Handy–Bessis bounds for the potential −5/r + r + r² (three dimensions, ℓ = 0)

A particle in three dimensions has H = ½p² + V(r), with V = −5/r + r + r² and ħ = m = 1. Its angular momentum is ℓ = 0. Bound the lowest level of this sector, E₀.

Bounds, including derived ones, are rounded outwards (lower ones down, upper ones up). Widths and widening factors come from the printed numbers.

The reduced radial function u obeys −0.5u″ + Uu = Eu, with U = V, and vanishes at the origin like r. The lowest state has no node, so μₜ = ∫rᵗ Gu dr, with G = r, are the moments of a positive measure. For a test function Gh, (H − E)Gh = GR with
  R = −0.5h″ − r⁻¹h′ + (r² + r − 5r⁻¹ − E)h.
At E = E₀, ∫GRu dr = 0. Taking h = rᵗ gives
  μₜ₊₂ + μₜ₊₁ − Eμₜ − 5μₜ₋₁ − 0.5t(t + 1)μₜ₋₂ = 0
With μ₀ = 1, in terms of E, μ₁ and μ₋₁,
  μ₂ = E − μ₁ + 5μ₋₁
  μ₃ = 5 − E + μ₁ + Eμ₁ − 4μ₋₁
  μ₄ = −2 + E + E² + 4μ₁ − 2Eμ₁ + 4μ₋₁ + 5Eμ₋₁
  μ₅ = 2 + 9E − 2E² − 3μ₁ + 3Eμ₁ + E²μ₁ + 21μ₋₁ − 9Eμ₋₁

Their Hankel matrix must be positive, also when weighted by r⁻¹. For instance,
  μ₂ − μ₁² = E − μ₁ + 5μ₋₁ − μ₁² ≥ 0
  μ₁μ₃ − μ₂² = −E² + 5μ₁ + Eμ₁ − 10Eμ₋₁ + Eμ₁² + 6μ₁μ₋₁ − 25μ₋₁² ≥ 0
Where that fails, some h has R > 0, which the integral above forbids at E₀. At E = −14,
  h = r⁶ − 6r⁵ + 15r⁴ − 20r³ + 15.4r² − 6.67r + 1.33
  h′ = 6r⁵ − 30r⁴ + 60r³ − 60r² + 30.8r − 6.67
  h″ = 30r⁴ − 120r³ + 180r² − 120r + 30.8
  R = r⁸ − 5r⁷ + 23r⁶ − 94r⁵ + 214.4r⁴ − 256.27r³ + 160.26r² − 49.05r + 5.77 + 0.02r⁻¹
R is positive for r > 0, with minimum 0.052 at r ≈ 0.389. As h > 0 too, the local energy E + R/h exceeds E, and E₀ > −14 (Barta).
At E = −10,
  h = r⁶ + 200r⁵ − 1000r⁴ + 2060r³ − 2180r² + 1220r − 287
  h′ = 6r⁵ + 1000r⁴ − 4000r³ + 6180r² − 4360r + 1220
  h″ = 30r⁴ + 4000r³ − 12000r² + 12360r − 4360
  R = r⁸ + 201r⁷ − 790r⁶ + 3055r⁵ − 11141r⁴ + 21640r³ − 21167r² + 10453r − 2430 + 215r⁻¹
R is positive for r > 0, with minimum 5.6 at r ≈ 0.753. Here h changes sign at r ≈ 0.716. Kept only where h < 0, so that hR < 0, the test function is a trial state of energy below E, so E₀ < −10.
The table has the best bounds found as more moments are used, each with an exactly checked h. Diagonalization guides the search for E. The interval's width is relative to the first excitation energy in this sector, E₁ − E₀ ≈ 11.2.

moments up to | matrix size | E₀ | width | seconds
r² | 2 | none | — | 0.02
r⁴ | 3 | ≥ −49.9 | — | 0.04
r⁶ | 4 | [−18.8, −5.7] | 1.2 | 0.04
r⁸ | 5 | [−13.3, −10.5] | 0.25 | 0.04
r¹⁰ | 6 | [−12.24, −11.81] | 0.038 | 0.05
r¹² | 7 | [−12.106, −12.050] | 0.0050 | 0.05
r¹⁴ | 8 | [−12.0899, −12.0836] | 5.6×10⁻⁴ | 0.07
r¹⁶ | 9 | [−12.08822, −12.08758] | 5.7×10⁻⁵ | 0.08
r²⁰ | 11 | [−12.0880391, −12.0880336] | 4.9×10⁻⁷ | 0.1
r²⁴ | 13 | [−12.0880378, −12.0880376] | 1.8×10⁻⁸ | 0.2

With moments up to r¹⁰: leaving out the matrix weighted by r⁻¹ widens the interval to [−12.25, −0.8], by a factor of 27. Any positive factor may multiply both the measure and the test function, which changes the recursion. With moments up to r¹⁰, and factors scaled to the diagonalized state's size:

factor | E₀ | width
exp(−2r) | [−12.0887, −12.0858] | 2.6×10⁻⁴
exp(−5r) | [−12.0880386, −12.0880370] | 1.4×10⁻⁷
exp(−13r) | [−33.9, −12.02] | 2.0
exp(−3r²) | ≤ −12.02 | —
exp(−7r²) | ≤ −12.071 | —
exp(−20r²) | ≤ −11.1 | —

With the factor exp(−5r),
  R = −0.5h″ + (5 − r⁻¹)h′ + (r² + r − 12.5 − E)h
  μₜ₊₂ + μₜ₊₁ − [12.5 + E]μₜ + 5tμₜ₋₁ − 0.5t(t + 1)μₜ₋₂ = 0
At E = −12.091,
  h = r⁴ − 2r³ − 3r² − 0.04r + 23.4
  h′ = 4r³ − 6r² − 6r − 0.04
  h″ = 12r² − 12r − 6
  R = r⁶ − r⁵ − 5.409r⁴ + 17.778r³ − 15.413r² + 5.41636r − 0.7706 + 0.04r⁻¹
R is positive for r > 0, with minimum 0.018 at r ≈ 0.137. Also h > 0, so E₀ > −12.091.
At E = −12.05,
  h = r² − 0.1r − 5
  h′ = 2r − 0.1
  h″ = 2
  R = r⁴ + 0.9r³ − 5.55r² + 5.045r − 1.25 + 0.1r⁻¹
R is positive for r > 0, with minimum 0.040 at r ≈ 0.177. Here h changes sign at r ≈ 2.29, so E₀ < −12.05.

moments up to | E₀ with this factor | width | seconds
r² | none | — | 0.2
r⁴ | [−12.27, −12.063] | 0.018 | 0.03
r⁶ | [−12.0889, −12.0848] | 3.7×10⁻⁴ | 0.04
r⁸ | [−12.088080, −12.088010] | 6.3×10⁻⁶ | 0.05
r¹⁰ | [−12.0880386, −12.0880370] | 1.4×10⁻⁷ | 0.05

Together, these bounds put E₀ in [−12.0880378, −12.0880376]. E₀ is concave in the coefficient of r in V, with slope ⟨r⟩. The same method gives E₀ ≥ −12.175781 at 0.7 and E₀ ≥ −12.000651 at 1.3. The chords to E₀ ≤ −12.0880376 at 1 put ⟨r⟩ in [0.2912, 0.2925], and diagonalization gives 0.2919.

Perturbation theory about the Coulomb potential −5/r, whose lowest state is r exp(−5r), multiplies that state by 1 + h₁ + h₂ + …, with
  h₁ = (−21r² − 10r³)/150
  h₂ = (1647r² + 2745r³ + 7425r⁴ + 5700r⁵ + 1250r⁶)/562500
Its partial sums, of the terms as rounded, compare with the best bounds on E₀ as follows.

order | energy term | sum | (sum − nearer bound)/(E₁ − E₀)
0 and 1 | −12.08 | −12.08000000 | 7.2×10⁻⁴
2 | −0.008784 | −12.08878400 | −6.7×10⁻⁵
3 | ≈ 0.00086838 | −12.08791562 | 1.1×10⁻⁵
4 | ≈ −0.00015029 | −12.08806591 | −2.5×10⁻⁶
5 | ≈ 0.00003666 | −12.08802925 | 7.5×10⁻⁷
6 | ≈ −0.00001156 | −12.08804081 | −2.7×10⁻⁷

Let E* be the lowest level for ℓ = 1. With test functions r² exp(−5r) h,
  R = −0.5h″ + (5 − 2r⁻¹)h′ + (r² + r − 12.5 + 5r⁻¹ − E)h
  μₜ₊₂ + μₜ₊₁ − [12.5 + E]μₜ + 5(t + 1)μₜ₋₁ − 0.5t(t + 3)μₜ₋₂ = 0
  μ₂ = 12.5 + E − μ₁ − 5μ₋₁
  μ₃ = −22.5 − E + 13.5μ₁ + Eμ₁ + 7μ₋₁
  μ₄ = 183.75 + 26E + E² − 41μ₁ − 2Eμ₁ − 69.5μ₋₁ − 5Eμ₋₁
At E = −1.7,
  h = r² + 0.1r + 0.26
  h′ = 2r + 0.1
  h″ = 2
  R = r⁴ + 1.1r³ − 10.44r² + 14.18r − 6.808 + 1.1r⁻¹
R is positive for r > 0, with minimum 0.038 at r ≈ 0.416. Also h > 0, so E* > −1.7.
At E = −1.34,
  h = r⁴ − 3r³ − 1.8r − 0.45
  h′ = 4r³ − 9r² − 1.8
  h″ = 12r² − 18r
  R = r⁶ − 2r⁵ − 14.16r⁴ + 56.68r³ − 76.25r² + 46.638r − 12.978 + 1.35r⁻¹
R is positive for r > 0, with minimum 0.044 at r ≈ 0.769. Here h changes sign at r ≈ 3.19, so E* < −1.34.
Moments up to r¹⁰ put E* in [−1.42658, −1.42596], and E* − E₀ in [10.661457, 10.662078].